How much frustration a ferromagnet on the star lattice with the short diagonals of its dodecagons survives, J = (J₁, −1, −1)

Spins 1/2 sit on the infinite star lattice with the short diagonals of its dodecagons. Its 2D cell has six sites (A1 to A6), and A6(0,−1) is A6 shifted by (0,−1) cells. Each cell's 21 bonds form three symmetry classes:
class 1, J₁ > 0: A1–A2, A1–A4, A2–A4, A3–A5, A3–A6, A5–A6 (making triangles)
class 2, J₂ = −1: A1–A6(0,−1), A2–A5(−1,0), A3–A4 (making dimers)
class 3, J₃ = −1: A1–A3, A1–A3(0,−1), A1–A5(−1,0), A1–A5(0,−1), A2–A3, A2–A3(−1,0), A2–A6(−1,0), A2–A6(0,−1), A4–A5, A4–A5(−1,0), A4–A6, A4–A6(0,−1) (short diagonals, making a connected net)
H = Σ J Sᵢ·Sⱼ counts each bond once, with ħ = 1. Bound J₁*, the largest J₁ at which the fully polarized state is a ground state.

Bounds are rounded outwards (lower ones down, upper ones up), and a tiny safety margin can shift even round values. Gaps come from the printed bounds.

Let p₁, p₂, p₃ average the singlet projector Π = 1/4 − S·S by class. A cell's energy exceeds the polarized state's by −6J₁p₁ + 3p₂ + 12p₃. Three spins obey aΠ₁₂ + bΠ₂₃ ≥ Π₁₃/(1/a + 1/b) for a, b > 0, like conductances in series. The path A1–A3–A2 spans a class-1 bond. Sharing each ferromagnetic coupling among that path's symmetry copies gives 1 to each of its two class-3 bonds. So J₁* ≥ 1/(2 × 1) = 1/2.

To test magnons of long wavelength, tilt the spins by small angles proportional to u = 0, 5, 3, 5, 3, 8 on A1, A2, A3, A4, A5, A6, growing by 0 and 4 per cell along the axes. A bond's Π is then proportional to (Δu)², and by class Σ(Δu)² is 4 × 5² = 100, 2 × 2² + 4² = 24 and 4 × 1² + 4 × 2² + 4 × 3² = 56. So J₁* ≤ (24 + 56)/100 = 4/5 = 0.8.

A search for compact bound states of two, three or four magnons found none that beats one magnon.

Spread the coefficients of −6J₁p₁ + 3p₂ + 12p₃ over a cluster to make an operator W, perhaps with added terms whose weights cancel over equivalent places. If W ≥ 0, then summing its symmetry copies shows that no state lies below the polarized one, so J₁* ≥ J₁. Here is one of 12 clusters tried with tuned weights, the best trade-off of bound and simplicity in its size range:
I, A1 with three of its seven neighbours: A1, A6(0,−1), A2, A4
The table has the best J₁ at which a search by Newton's method certified each, to 0.001, with the number of free weights in brackets.
cluster | sites | equal weights | tuned weights | added pair terms | added four-site terms | gap relative to 0.800 | seconds
I | 4 | 0.599 | 0.799 (1) | none free | none free | 0.13% | 0.1

At J₁ = 0.79, number the sites of I from 1 to 4 and share out these weights evenly:
Π, class 1, total −4.74: −2.34 over 1–3, 1–4; −2.4 over 3–4
Π, class 2, total 3: 3 over 1–2
Π, class 3, total 12: 12 over 2–3, 2–4
Interval Cholesky factorization proves W ≥ 0.014 outside the polarized multiplet, where it vanishes, so J₁* ≥ 0.79. The table's 0.799 comes from a separate certificate at that J₁, with the weights tuned to seven decimals.

The best lower bound is the table's entry for I with tuned weights, whose certificate isn't printed. So 0.799 ≤ J₁* ≤ 0.800. The two sides are only 0.001 apart.